Young-diagram inequalities for the SU(4) comb on a J₁–J₂ backbone

For each n ∈ ℤ, the sites aₙ and bₙ have four states (colours), P swaps two sites, and

H = Σₙ [2 [P(aₙ, aₙ₊₁) + P(aₙ, bₙ)] + 3 P(aₙ, aₙ₊₂)].

Bound the ground-state energy per cell, e, in exact rationals.

Bounds are rounded outwards (lower ones down, upper ones up), but values after ≈ are rounded to the nearest. The gap and percentages come from the printed bounds.

Averaged over n, let x = ⟨P(aₙ, aₙ₊₁)⟩, y = ⟨P(aₙ, bₙ)⟩ and z = ⟨P(aₙ, aₙ₊₂)⟩, so that e = 2x + 2y + 3z. A block here is two groups of sites, with one coupling inside each and one between them. The sum P(A) of all swaps in a group equals Σ(column − row) over the boxes of its Young diagram, which has at most four rows and is written by row lengths. The swaps across are P(A; B) = P(A ∪ B) − P(A) − P(B), and α⊗β → γ gives the diagrams of A, B and A ∪ B. A block's lowest level, averaged over its images under the lattice's symmetries, is a linear inequality on the means, and a linear program combines these.

Single bonds give x ≥ −1, y ≥ −1 and z ≥ −1, so e ≥ −2 − 2 − 3 = −7. Such blocks of three or four gain nothing in x, y and z alone.

Blocks of five sites:
- P(a₁, b₂, a₃, a₄; a₂) is least for [211]⊗[1] → [2111], at −5 + 2 = −3, so 2x + y + z ≥ −3 (the last optimum had −4).
- P(a₁, a₂, b₃, a₅; a₃) is least for [211]⊗[1] → [2111], at −5 + 2 = −3, so x + y + 2z ≥ −3 (was −4).
Then e = (1/3)(2x + y + z) + (4/3)(x + y + 2z) + (1/3)y ≥ −1 − 4 − 1/3 = −16/3 ≈ −5.3333. An optimal point is x = −2/3, y = −1, z = −2/3.

Blocks of six sites:
- P(a₁, a₂, b₃, a₄, a₅; a₃) is least for [221]⊗[1] → [2211], at −5 + 2 = −3, tied with [311]⊗[1] → [3111], so 2x + y + 2z ≥ −3 (was −11/3).
Then e = (x + y + 2z) + (1/2)(2x + y + 2z) + (1/2)y ≥ −3 − 3/2 − 1/2 = −5. An optimal point is x = 0, y = −1, z = −1.

Bring in the uncoupled p = ⟨P(aₙ, bₙ₊₂) + P(bₙ, aₙ₊₂)⟩/2, which must cancel in the end:
- P(a₁, b₁, a₂, b₃, a₅; a₃) is least for [221]⊗[1] → [2211], at −5 + 2 = −3, tied with [311]⊗[1] → [3111], so x + y + 2z + p ≥ −3.
- 2P(b₁, a₃; a₁) − P(b₁, a₃) is least for [11]⊗[1] → [111], at 2(−3 + 1) − (−1) = −3, tied with [2]⊗[1] → [21], so 2y + 2z − p ≥ −3.
Then e = (5/6)(2x + y + 2z) + (1/3)(x + y + 2z + p) + (1/6)y + (1/3)(2y + 2z − p) ≥ −5/2 − 1 − 1/6 − 1 = −14/3 ≈ −4.6667. An optimal point is x = −1/3, y = −1, z = −2/3, p = −1/3.

Bring in the uncoupled q = ⟨P(aₙ, aₙ₊₄)⟩, which must cancel in the end:
- P(b₁, a₂, b₃, a₅; a₁, a₃) is least for [211]⊗[2] → [2211], at −5 + 2 − 1 = −4, tied with [22]⊗[11] → [2211], [22]⊗[2] → [222] and [31]⊗[11] → [3111], so 2x + 2y + z + 2p + q ≥ −4.
- 3P(a₁, b₃, a₅; a₃) − P(a₁, b₃, a₅) is least for [111]⊗[1] → [1111], at 3(−6 + 3) − (−3) = −6, tied with [21]⊗[1] → [211] and [3]⊗[1] → [31], so 3y + 6z − 2p − q ≥ −6.
Then e = (4/5)(2x + y + 2z) + (1/5)(2x + 2y + z + 2p + q) + (1/5)y + (1/5)(3y + 6z − 2p − q) ≥ −12/5 − 4/5 − 1/5 − 6/5 = −23/5 = −4.6. An optimal point is x = −2/5, y = −1, z = −3/5, p = −1/5, q = −1/5.

All two-group blocks of up to six among nine consecutive sites (ordered a₁, b₁, a₂, …), with 13 unknowns, stay at −23/5. The uncoupled p and q were picked with hindsight, by trying subsets of the means in this program's certificate.

From above, take products of antisymmetrized blocks. A swap is −1 inside one, and between blocks its mean is the chance of equal colours. Periods of 1, 2, 3 and 4 cells were searched.
- Single sites, repeated every three cells: give colour 1 to a₁, b₂, b₃, colour 2 to b₁, a₂ and colour 3 to a₃. Then x = 0, y = 0 and z = 0, so e ≤ 0.
- Pairs, repeated every four cells: antisymmetrize a₁b₁ in colours {1, 2}, a₂b₂ in colours {3, 4}, a₃b₃ in colours {3, 4} and a₄b₄ in colours {1, 2}. Then x = (2×0 + 2×1/2)/4 = 1/4, y = −1 and z = 0, so e ≤ −3/2 = −1.5.
- Up to four sites, repeated every four cells: antisymmetrize a₁b₁a₃b₃ in a singlet and a₂b₂a₄b₄ in a singlet. Then x = 1/4, y = −1 and z = (−2×1 + 2×1/4)/4 = −3/8, so e ≤ −21/8 = −2.625.

Numerically, weighted clusters of 8 sites certify e ≥ −5.083 (4 s), and a matrix-product state of bond dimension 32 certifies e ≤ −3.055 (10 s). The gap between the rational bounds −23/5 and −21/8 is 1.98, about 41% of the best upper bound's depth below the infinite-temperature energy of 1.75.

The matrix-product state has x = −0.463, y = −0.534, z = −0.354, p = 0.187 and q = 0.334 (uncertified).

With coupling J on the z bonds, e = 2x + 2y + Jz. Keep to coupled pairs. Other blocks then matter too:
- 2P(a₁, a₃; a₂) − P(a₁, a₃) is least for [11]⊗[1] → [111], at 2(−3 + 1) − (−1) = −3, tied with [2]⊗[1] → [21], so 4x − z ≥ −3.

J | optimal x, y, z | e ≥
0 to 2 | −4/5, −1, −1/5 | −18/5 − (1/5)J
2 to 8 | 0, −1, −1 | −2 − J